Delsarte–Yudin and Cohn–Woo three-point bounds for 15 axes on ℝP³ with the Riesz repulsion 1/√r

N = 15 undirected axes in ℝ⁴ act as classical particles. Two at an angle θ have the distance r = sin θ. (As unit quaternions they are orientations of a rigid body, and θ is half the rotation angle.) The energy E sums 1/√r over all 105 pairs, and E₀ is its minimum.

Bounds are rounded outwards (lower ones down, upper ones up). The percentages that pairs and triples leave or close come from the printed bounds.

With t = cos²θ, a pair has f(t) = 1/(1 − t)^(1/4). The zonal polynomials of ℝP³ are P₁ = (4t − 1)/3, P₂ = (16t² − 12t + 1)/5, P₃ = (64t³ − 80t² + 24t − 1)/7, P₄ = (256t⁴ − 448t³ + 240t² − 40t + 1)/9, … By the addition theorem, each structure factor S_k = 1 + (2/15) Σ_pairs P_k(t) is a sum of squares. For h = Σ c_k P_k,
E = 112.5 c₀ − 7.5 h(1) + Σ_pairs (f − h) + 7.5 Σ_(k≥1) c_k S_k,
so E₀ ≥ 112.5 c₀ − 7.5 h(1) if h ≤ f and c₁, c₂, … ≥ 0.

Where should h touch f? The uniform moments are ⟨t^j⟩ = 1/4, 1/8, 5/64, … If S₁ to S_m vanished, a particle's 14 partners would have Σ t^j = 15⟨t^j⟩ − 1 = 11/4, 7/8, 11/64, … up to j = m. Rule m, the Gauss or Radau quadrature for these sums, puts w partners at each root t of a polynomial. As f's derivatives are nonnegative, its Hermite interpolant there is an h ≤ f. Each has c_k ≥ 0, and proves E₀ ≥ 7.5 Σ w f. The last column is the rule's own 1 + Σ w P_(m+1)(t), which no real configuration can make negative. All entries are calculated from the unrounded t and w.
m | polynomial | t (w) | f(t) | lower bound | S_(m+1)
1 | 56t − 11 | 0.196 (14) | 1.056 | 110.900 | −1.1
2 | t(22t − 7) | 0 (5.36), 7/22 (8.64) | 1.000, 1.100 | 111.5133 | 0.97
At m = 3, 16t² − 1 has a root outside (0, 1). Rule 2 has S₄ = 2.3, S₅ = −0.39, S₆ = 1.5, S₇ = 1.3, S₈ = 0.87. Imposing S_k ≥ 0 up to k = 14 gives 111.5252.

For an explicit h of degree 2, round the nodes to 0, 0.3, 0.3 (doubled where h is tangent). Calculated unrounded and shown to 6 decimals, f's divided differences are
order 0: 1, 1.093265, 1.093265
order 1: 0.310884, 0.390452
order 2: 0.265227
h = 1 + 0.310884t + 0.265227t(t − 0.3)
= 1 + 0.231316t + 0.265227t²
= 1.090982 + 0.322677 P₁ + 0.082883 P₂.
Here f − h = t(t − 0.3)² f⁽³⁾(ξ)/6 ≥ 0, h(1) = 1.49654 and E₀ ≥ 111.511.

Could real particles follow rule 2? Call its shells A, B. The polynomials ℓ_a = Σ ℓ_ak P_k that are 1 on shell a and 0 on the others are 0.2143 − 2.3571 P₁, 0.7857 + 2.3571 P₁. Sums of their products would be uniform averages, so a pair in shell c, at t, would carry 15 Σ ℓ_ak ℓ_bk P_k(t)/n_k − ℓ_a(1)δ_bc − ℓ_b(1)δ_ac triangles with the other sides a and b, where n_k = 1, 9 counts harmonics. The table uses the unrounded t and ℓ.
ab on c | Gram determinant (best signs) | count
AA on A | 1 | 1.888
AB on A | 0.682 | 2.469
BB on A | 0.364 | 6.173
AA on B | 0.682 | 1.531
AB on B | 0.364 | 3.827
BB on B | 0.404 | 3.816
The counts aren't all integers.

For three distinct particles x, y, z let u = x·y, v = x·z, p = y·z − uv and q = (1 − u²)(1 − v²). The zonal polynomials of the azimuths about x become Q₀ = 1, Q₁ = p, Q₂ = (3p² − q)/2, Q₃ = (5p³ − 3pq)/2, Q₄ = (35p⁴ − 30p²q + 3q²)/8, Q₅ = (63p⁵ − 70p³q + 15pq²)/8, … Averaged over triples, for i, j of the parity of k, M_k[i, j] = 13⟨u^i v^j Q_k⟩ + ⟨u^(i+j) (1 − u²)^k⟩ is positive semidefinite, by the same addition theorem, and the Gram determinant requires q ≥ p². A semidefinite program adds this up to total degree D, and interval arithmetic verifies its bound.
D | moments | nearest shells t (w) with w > 0.06, uncertified | lower bound | seconds
8 | 14 | 0.01 (5.8), 0.33 (8.2) | no gain | 0.3
12 | 33 | 0 (4.4), 0.09 (1.8), 0.33 (7.5), 0.43 (0.3) | 111.5350 | 0.3
16 | 63 | 3×10⁻⁵ (3.1), 0.06 (3.3), 0.28 (1.3), 0.35 (6.3) | 111.5466 | 1.0
20 | 107 | 0.001 (3.5), 0.05 (1.5), 0.1 (1.7), 0.34 (7), 0.4 (0.2) | 111.5475 | 4.5
24 | 168 | 0.002 (3.9), 0.09 (2.9), 0.34 (7.2) | 111.5477 | 37

The best of 1000 numerical descents has, numerically, 2 kinds of site (9 + 6). Its pairs lie at t = 0 (×27), 1/16 (×18), 1/4 (×24), 3/8 (×36), where f = 1.000, 1.016, 1.075, 1.125. Its verified energy gives 111.5477 ≤ E₀ ≤ 111.5711. Random positions average 116.848, so the correlation energy (the amount that the upper bound saves) is 5.277. Pairs alone leave 0.87% of the correlation energy. Triples close 0% of that at D = 8, 21.4% at D = 12, 46.6% at D = 16, 48.6% at D = 20 and 49.0% at D = 24, leaving 0.44%.

At D = 16 the gain over pairs (uncertified) falls to 93% without q ≥ p², 15% without M₁, 6% without M₂, 14% without M₃, 81% without M₄ and 53% without M₅. It stays above 95% without M₀. These tests don't cover the other constraints. At D = 24, S₁ to S₆ are 0, 0.0084, 1.1, 1.9, 0.27, 0.92 in the relaxed optimum (where 0 means under 10⁻⁴) and 0, 0.030, 1.1, 1.9, 0.28, 1.0 in the trial. On the trial, the certificate's slack comes from M₂ (47%), M₄ (26%), M₅ (16%) and smaller terms (11%). No pair's slack can exceed the gap, so interval bounds on it show that a ground state has every r ≥ 0.3.